Quantum Max Cut on an open chain of 9, with weights

On 9 qubits, hᵢⱼ = (1 − SWAPᵢⱼ)/2 projects on a singlet. Bound the top eigenvalue λ of Σ w hᵢⱼ over the 8 edges:
w = 3 on 6–7
w = 2 on 1–2, 3–4, 4–5, 7–8
w = 1 on 2–3, 5–6, 8–9

Bounds are rounded outwards (lower ones down, upper ones up). Percentages come from the printed bounds, and the share of λ that the matching achieves is rounded down.

Any state's score bounds λ from below. A maximum cut, {1,3,5,7,9} | {2,4,6,8}, takes every edge, and scores 14/2 as a product state. Singlets on the matching 1–2, 4–5, 6–7, 8–9 leave 1/4 on the other edges, and score 8 + 6/4 = 9.5.

From above, a star of d edges has Σh ≤ (d+1)/2, so the positive parts of 2⟨h⟩ − 1 form a fractional matching. Its dual, yᵢ + yⱼ ≥ w with y = 2 on {4,6} and 1 on {1,2,7,8} (0 elsewhere), gives λ ≤ (14 + 8)/2 = 11.

Squares of Hermitian operators are nonnegative, and expand by h² = h and {hᵢⱼ, hᵢₖ} = (hᵢⱼ + hᵢₖ − hⱼₖ)/2.
  (6 − 5h₁₂ − 2h₂₃)² = 36 − 30h₁₂ − 15h₂₃ − 5h₁₃, weight 12
  (3 − 2(h₃₄ + h₄₅))² = 9 − 6(h₃₄ + h₄₅) − 2h₃₅, weight 60
  (4 − 2h₅₆ − 3h₆₇)² = 16 − 9h₅₆ − 12h₆₇ − 3h₅₇, weight 20
  (4 − 3h₆₇ − 2h₇₈)² = 16 − 12h₆₇ − 9h₇₈ − 3h₆₈, weight 25
  (4 − 2h₇₈ − 3h₈₉)² = 16 − 9h₇₈ − 12h₈₉ − 3h₇₉, weight 15
The weighted sum is ≥ 0, with constant 12×36 + 60×9 + 20×16 + 25×16 + 15×16 = 1932. Dropping non-edges, each coefficient of −h should reach 180w:
  1–2: 12×30 = 360
  2–3: 12×15 = 180
  3–4: 60×6 = 360
  4–5: 60×6 = 360
  5–6: 20×9 = 180
  6–7: 20×12 + 25×12 = 540
  7–8: 25×9 + 15×9 = 360
  8–9: 15×12 = 180
So λ ≤ 1932/180 < 10.7334.

Diagonalization certifies 10.38697 ≤ λ ≤ 10.38698. Measured from the lower end, the stars are 5.9% off and these squares 3.3%. At level k of a hierarchy, a semidefinite program finds the best sum of squares of degree-k polynomials in Paulis or swaps:
  Pauli level 1 (36 moments): λ ≤ 14.0001, 35% off
  swap level 1 (414 moments, 0.1 s): λ ≤ 10.4233, 0.35% off
  Pauli level 2 (414 moments, 0.2 s): λ ≤ 10.3886, 0.016% off
  swap level 1 plus products of two edges (669 moments, 0.4 s): λ ≤ 10.38699, <0.001% off

Uncertified ⟨h⟩ at swap level 1 (in brackets, the top eigenstate): 0.96 (0.97) on 1–2, 0.43 (0.41) on 2–3, 0.75 (0.75) on 3–4, 0.74 (0.74) on 4–5, 0.47 (0.42) on 5–6, 0.88 (0.90) on 6–7, 0.55 (0.53) on 7–8, 0.88 (0.90) on 8–9.

Total spin 9/2 scores 0. For each lower total spin S, the top eigenvalue, and its bound from swap level 1 with ⟨hS²⟩ = S(S+1)⟨h⟩ imposed:
  S = 7/2, irrep [8,1], dimension 9 − 1 = 8: 4.063; bound 4.064
  S = 5/2, irrep [7,2], dimension 36 − 9 = 27: 7.231; bound 7.317
  S = 3/2, irrep [6,3], dimension 84 − 36 = 48: 9.421; bound 9.518
  S = 1/2, irrep [5,4], dimension 126 − 84 = 42: 10.387; bound 10.422
Only S = 1/2 has a bound reaching λ.

By the printed squares alone, the matching achieves 9.5/10.7334 ≥ 88.5% of λ.